Local-energy lower bounds in the S sector of (π⁻, μ⁻, ⁴He)

Particle 1 is a pion of mass 1.321, 2 is a muon of mass 1, and 3 is a ⁴He nucleus of mass 35.28, idealized as nonrelativistic point charges in continuous space. With ħ, e and the muon's mass set to 1,
H = p₁²/2.642 + p₂²/2 + p₃²/70.56 − 2/r₁ − 2/r₂ + 1/r₁₂,
where r₁ and r₂ are measured from particle 3 and p₃ = −p₁ − p₂.
The S sector has L = 0 and even parity. Its continuum starts at E∞ = −2.54664517…, the 1s energy of (π⁻, ⁴He), whose reduced mass is about 1.273. Bound the bottom E₁ of its spectrum from below without knowing any higher level, with gaps relative to the binding energy B = E∞ − E₁.

Bounds and the final range are rounded outwards (lower ends down, upper ends up). Gaps come from the printed numbers.

Barta's inequality. Take φ = exp(−S), which needn't be normalizable. Writing ψ = φf gives ⟨H⟩ = ∫ |φ|² Σᵢ|∇ᵢf|²/(2mᵢ) + ⟨Hφ/φ⟩, so E₁ is at least the infimum of the local energy Hφ/φ = V + Σᵢ(ΔᵢS − |∇ᵢS|²)/(2mᵢ). The poles of the potential V cancel if S's slope in each distance is exactly that pair's reduced mass times its attraction, here 1.2733226 × 2, (882/907) × 2 and −(1321/2321) × 1. That gives S₀ ≈ 2.54665r₁ + 1.94487r₂ − 0.569151r₁₂ and, with θᵢ the angle at particle i,
Hφ/φ ≈ −4.776 + 1.097 cos θ₁ + 1.107 cos θ₂ − 0.140 cos θ₃.
This is least on a straight line, since a stationary triangle would need all three cosines' coefficients to share a strict sign. With particle 1, 2 or 3 in the middle it is −4.906, −4.926 or −2.432, so E₁ ≥ −4.93. Dropping the repulsion and p₃² gives −4.642, which is better. From above, 126 Hylleraas terms give E₁ ≤ −3.2916, which sets the scale B ≈ 0.7450.

Cubic corrections. Take S = S₀ + P/(ℓ² + r₁² + r₂²) with ℓ = 1, where the cubic P leaves those slopes unchanged wherever two particles meet. Hφ/φ is concave in P, so the best P solves a convex problem. Its terms were dropped one at a time, always the one least missed on a sample of triangles. The table admits them in the reverse order, and gives the best bound so far:
term added | E₁ ≥ | gap/B
r₁₂² | −4.93 | 2.2
r₁³ | −4.93 | 2.2
r₂³ | −4.53 | 1.7
r₂(r₁² − r₁₂²) | −4.2 | 1.2
r₁(r₂² − r₁₂²) | −3.995 | 0.94
[r₁r₂(r₁ + r₂ − r₁₂) + r₁₂(r₁² + r₂²)/2] | −3.98 | 0.92
r₁₂³ | −3.779 | 0.65
r₁² | −3.769 | 0.64
r₂² | −3.718 | 0.57
r₁₂(r₁² − r₂²) | −3.717 | 0.57
With all the terms, ℓ = 0.2 gives −3.915, ℓ = 0.4 gives −3.831 and ℓ = 4 gives −3.881.

Certificates. Clearing denominators turns Hφ/φ − E into a polynomial of degree 11, and its Bernstein coefficients are checked to be nonnegative on boxes of size and shape that cover all triangles, however large. With P's coefficients rounded, which can cost a little,
P = 0.38r₁₂² − 0.87r₁³ − 0.74r₂³ proves E₁ ≥ −4.54;
P = 0.3r₁₂² − 0.38r₁³ − 0.34r₂³ − 0.1r₁(r₂² − r₁₂²) − 0.14r₂(r₁² − r₁₂²) proves E₁ ≥ −4.003;
P = 0.3r₁² + 0.28r₂² + 0.17r₁₂² − 0.69r₁³ − 0.66r₂³ − 0.21r₁₂³ − 0.35r₁(r₂² − r₁₂²) − 0.41r₂(r₁² − r₁₂²) + 0.43[r₁r₂(r₁ + r₂ − r₁₂) + r₁₂(r₁² + r₂²)/2] proves E₁ ≥ −3.73. On a few triangles, the local energy of S₀ compares as follows with that for the last P, whose three parts use the unrounded slopes:
r₁, r₂, r₁₂ | Hφ/φ for S₀ | S's three slopes | V | terms linear in S | quadratic term | Hφ/φ
0.3, 0.6, 0.6 | −3.57 | 2.56, 1.79, −0.281 | −8.33 | 8.69 | −3.75 | −3.39
0.3, 0.6, 0.9 | −2.43 | 2.61, 1.87, −0.261 | −8.89 | 9.24 | −3.38 | −3.03
0.3, 1.5, 1.2 | −4.91 | 2.58, 1.31, −0.109 | −7.17 | 7.47 | −3.68 | −3.38
0.6, 0.3, 0.3 | −4.93 | 2.33, 1.96, −0.387 | −6.67 | 7.43 | −4.43 | −3.67
0.6, 3, 3 | −3.60 | 2.62, 1.20, −0.0645 | −3.667 | 3.765 | −3.357 | −3.259
0.9, 1.2, 1.5 | −3.23 | 2.32, 1.53, −0.0975 | −3.22 | 2.77 | −3.10 | −3.55
1.2, 1.5, 0.3 | −4.91 | 2.33, 1.53, −0.423 | 0.33 | 0.14 | −3.70 | −3.23
1.5, 0.6, 1.2 | −4.20 | 1.89, 1.97, −0.147 | −3.833 | 4.000 | −3.375 | −3.208

What holds the cubic bound down at ℓ = 1. The dual optimum (uncertified) is a distribution over the triangles where Hφ/φ is least. Each row merges nearby triangles and shows the heaviest:
weight | r₁, r₂, r₁₂
55% | 0.70, 0.83, 1.29
18% | infinitely large, as 1.00 : 1.00 : ≈ 0 (flat)
8% | 0.503, 0.264, 0.239 (flat)
7% | 0.027, 0.737, 0.710 (flat)
5% | 0.201, 0.604, 0.403 (flat)
3% | 0.691, 0.001, 0.690 (flat)
4% | all others

Higher degrees. Take S = S₀ + P/(ℓ² + r₁² + r₂²)ⁿ, with P of degree 2n + 1 and ℓ from a coarse scan:
n | coefficients | ℓ | E₁ ≥ | gap/B | seconds
1 | 10 | 1 | −3.717 | 0.57 | 0.7
2 | 40 | 1 | −3.3625 | 0.095 | 4
3 | 98 | 0.7 | −3.3079 | 0.022 | 40
So −3.3079 ≤ E₁ ≤ −3.2916. The binding energy lies between 0.7449 and 0.7613.